Band bottom of a tetragonal array of quantum dots with space group P4₂/nmc

A particle in the infinite continuum has H = −∇²/(4π²) + V. The cell is spanned by perpendicular vectors of lengths 1, 1 and 1.25. With centres in fractional coordinates, V = −2.5 in balls of radius 0.18 centred at (0, 1/4, 0.45), (0, 3/4, 0.55), (1/4, 0, 0.95), (1/4, 1/2, 0.95), (1/2, 1/4, 0.45), (1/2, 3/4, 0.55), (3/4, 0, 0.05) and (3/4, 1/2, 0.05); and V = 0 elsewhere. Bound its least energy E₀.

Bounds are rounded outwards (lower ones down, upper ones up), and each term in a sum's upper bound is rounded up. Percentage widths come from the printed numbers.

The balls fill f = 8×(4π/3)×0.18³/1.25 ≈ 0.1563458 of the cell. So ⟨V⟩ ≈ −0.39086, its variance is σ² ≈ 0.8244, and −2.5 ≤ E₀ ≤ −0.390. Wave vectors are listed in the reciprocal basis, so exp(2πi G·r) is periodic for integers G = (h, j, l), and |G|² = h² + j² + 0.64l². The ground state is periodic, and every wave but the constant has kinetic energy t = |G|² ≥ 0.64. Temple's bound fails, since 0.64 − 2.5 doesn't exceed ⟨V⟩. Capping all those t at 0.64 lowers H to 0.64 + V minus 0.64 times the projector on the constant. So E is a lower bound if 0.64 + V − E is positive, with harmonic mean at least 0.64. At E = −1.986 that mean is 1/(0.1563458/0.126 + 0.8436542/2.626) ≈ 0.6402.

The Fourier coefficients are V(G) = V f F S, where F = 3(sin x − x cos x)/x³ at x = 2π|G| × radius, and S is the mean of exp(−2πi G·r) over the centres. Let w sum |V(G)|² over a set of equivalent G, so that by Parseval the w total σ². Among the first shells, it vanishes for (0, 0, 1), (1, 0, 0), (1, 1, 0), (1, 1, 1) and (2, 0, 0). Off the constant, H ≥ t − 2.5, so by the Schur complement any E below −1.86 with Σ w/(t − 2.5 − E) ≤ ⟨V⟩ − E is a lower bound. Try E = −1.861, with F and w calculated from unrounded values:

G | count | t | x | F | S | w | w/(t − 0.639) ≤
(1, 0, 1) | 8 | 1.64 | 1.45 | 0.805 | 0.155 | 0.01892 | 0.0190
(0, 0, 2) | 2 | 2.56 | 1.81 | 0.709 | 0.809 | 0.1004 | 0.0523
(1, 0, 2) | 8 | 3.56 | 2.13 | 0.613 | 0.294 | 0.0396 | 0.0136

The remaining 0.6655, or 81% of σ², has t ≥ 4.56 and adds at most 0.1698. The total, 0.2547, is under ⟨V⟩ − E ≥ 1.4701, so E₀ ≥ −1.861, which beats −1.986.

In real space, cut out a ball of radius 0.25 around each dot, with a free (Neumann) wall, which can only lower the energy. These don't overlap, and H ≥ 0 between them. At E = −1.071 the radial solution sin(qr)/r has q ≈ 7.511, no node, and u′/u ≈ −3.885 at r = 0.18. The outer solution, with decay rate 6.5024 and no slope at the wall, has the lower value −3.890 there. Joined, they make a positive u with Hu ≥ Eu, so E₀ ≥ −1.071, which is better than −1.861.

Now keep all waves below t = Λ, and write [g] for a function's matrix in them. Schur's bound subtracts ([V²] − [V]²)/(Λ − 2.5 − E) from [V]. Capping the kinetic energy at Λ replaces [V] by [1/(Λ + V − E)]⁻¹ − Λ + E, since a positive g is at least [1/g]⁻¹. Either way, E is a lower bound if t plus that matrix has no eigenvalue below E.

waves | Λ | Ritz (upper) | Schur | capped | width/(⟨V⟩ − E₀) | time
1 | 0.640 | −0.39 | −2.30 | −1.99 | 791% | 5 ms
19 | 2.56 | −0.40 | −1.13 | −0.98 | 287% | 6 ms
41 | 4.56 | −0.45 | −0.78 | −0.71 | 128% | 8 ms
139 | 9.64 | −0.575 | −0.635 | −0.625 | 25% | 29 ms
399 | 18.2 | −0.590 | −0.608 | −0.607 | 8.4% | 0.2 s
1011 | 33.4 | −0.5932 | −0.6001 | −0.5998 | 3.3% | 2.3 s

So −0.5998 ≤ E₀ ≤ −0.5932. The table's percentages take ⟨V⟩ − E₀ as 0.20234. From 139 waves on, the width falls about as Λ^−1.6. The Ritz state has kinetic energy 0.26, and 34% of its weight in the balls, which fill 16%.

Second-order perturbation theory has Σw/t ≈ 0.0115 + 0.0392 + 0.0111, plus at most 0.1460. Its energy, in [−0.599, −0.452], isn't placed on either side of E₀ by these bounds.

At other strengths:

V scaled by | ⟨V⟩ | capped, one wave | E₀ from 399 waves
−1 | 0.391 | 0.081 | [0.2738, 0.2814]
0.25 | −0.098 | −0.243 | [−0.1084, −0.1076]
1 | −0.391 | −1.986 | [−0.607, −0.590]
4 | −1.563 | −9.466 | [−5.74, −5.50]